Quantum free energy of a crystal with the Heusler structure at T = 1/10

An infinite crystal has lattice vectors (0, 2, 2), (2, 0, 2) and (2, 2, 0), with A of mass 2 at (0, 0, 0), B of mass 1 at (1, 1, 1), (3, 3, 3) and C of mass 8 at (2, 2, 2). Each pair along a unit vector n has energy ½κ(n·(u − u′))² in its displacements, with κ = 1 at distance √3 and κ = 1 at distance 2. With ħ and Boltzmann's constant 1, bound W, the excess of the quantum over the classical free energy per mode.

Bounds are rounded outwards (lower ones down, upper ones up), and the gaps between them come from the printed numbers.

W is the mean of g = T ln(sinh y/y), y = 5√x, over the eigenvalues x = ω² of D, the matrix of force constants with each row divided by the mass of its site. As a sum of T ln(1 + x/ν²) over Matsubara frequencies ν, g(x) has derivatives of alternating sign. Since (a − b)² ≤ 2a² + 2b² for each spring, x is at most twice the highest ω² of one atom with the rest clamped, so x ≤ 28/3.

Site A has six springs of 1 to mass 8 and eight springs of 1 to mass 1, so its own block of D has eigenvalues 7/3, 7/3, 7/3 and it adds to tr D² 3×(7/3)² + 6×1/16 + 8×1/2 = 497/24.
Each of the two sites B has four springs of 1 to mass 8, four springs of 1 to mass 2 and six springs of 1 to mass 1, so its own block of D has eigenvalues 14/3, 14/3, 14/3 and it adds to tr D² 3×(14/3)² + 4×1/8 + 4×1/2 + 6×1 = 443/6.
Site C has six springs of 1 to mass 2 and eight springs of 1 to mass 1, so its own block of D has eigenvalues 7/12, 7/12, 7/12 and it adds to tr D² 3×(7/12)² + 6×1/16 + 8×1/8 = 115/48.

For k = 0, 1, …, the moments mₖ = ⟨xᵏ⟩ begin 1, 49/16, 8197/576, 59233/768, 12460231/27648, then about 2747.90. The means of (28/3 − x)xᵏ begin 301/48, 8267/576, 384967/6912, 7442057/27648, then about 1458.39. These means, and the rules and series below, use the unrounded moments.

A Gauss, Radau or Lobatto rule replaces the spectrum by a few weighted nodes with the same moments up to order K, fixing none, one or both ends of x's range as nodes. The others are the roots of a polynomial that is orthogonal under the weight which vanishes at those ends. The rule integrates a Hermite interpolant of g, whose remainder has one sign, so rules with a node at 0 give lower bounds and the others upper bounds.
K = 1: Lobatto gives (43/64) g(0) + (21/64) g(28/3), so W ≥ 0.389.
   Gauss gives g(49/16), so W ≤ 0.589.
K = 2: Radau gives 0.34095 g(0) + 0.65905 g(1171/252), so W ≥ 0.507.
   Radau gives 0.8902 g(1181/516) + 0.1098 g(28/3) ≈ 0.432 + 0.130, so W ≤ 0.562.
K = 3: Lobatto gives 0.2756 g(0) + 0.67829 g(3.8806) + 0.04611 g(28/3) ≈ 0 + 0.4659 + 0.0547, so W ≥ 0.520.
   Gauss, from the roots of 804888x² − 5564574x + 5587225, gives 0.5881 g(1.219) + 0.4119 g(5.694) ≈ 0.1834 + 0.3608, so W ≤ 0.545.
K = 4: Radau, from the roots of x² − 8.3909x + 13.807, gives 0.1695 g(0) + 0.5235 g(2.247) + 0.3070 g(6.143) ≈ 0 + 0.2506 + 0.2819, so W ≥ 0.5325.
   Radau, from the roots of x² − 6.20226x + 5.31382, gives 0.52528 g(1.0267) + 0.45879 g(5.1755) + 0.015933 g(28/3) ≈ 0.1445 + 0.3785 + 0.0189, so W ≤ 0.5419.

Gaps are relative to the last row's midpoint, W ≈ 0.538, and some odd K are skipped.
K | W ≥ | W ≤ | gap/W
5 | 0.5341 | 0.5390 | 0.91%
6 | 0.5363 | 0.5386 | 0.43%
7 | 0.5367 | 0.5381 | 0.26%
8 | 0.53746 | 0.53795 | 0.091%
10 | 0.537783 | 0.537870 | 0.016%
12 | 0.537822 | 0.537851 | 0.0054%
These rules and 12 exact moments took 3 s. The Wigner–Kirkwood series begins with about 1.276 − 4.941 + 42.51 − 465.7 ≈ −426.9, with growing terms. Over a range of T, K = 8 gives:
T | W ≥ | W ≤
2/5 | 0.267007 | 0.267008
1/5 | 0.408255 | 0.408277
1/10 | 0.53746 | 0.53795
1/20 | 0.6345 | 0.6365
1/40 | 0.6995 | 0.7030

Doubling the mass of every C changes the moments to 1, 287/96, 32377/2304, 4211147/55296, 65452889/147456, …, and K = 12 then gives 0.520275 ≤ W′ ≤ 0.520298. The reduced isotopic partition-function ratio r per C has ln r = 12(W − W′)/T, so 2.1028 ≤ ln r ≤ 2.1092, where Bigeleisen and Mayer's first-order formula gives 3.65.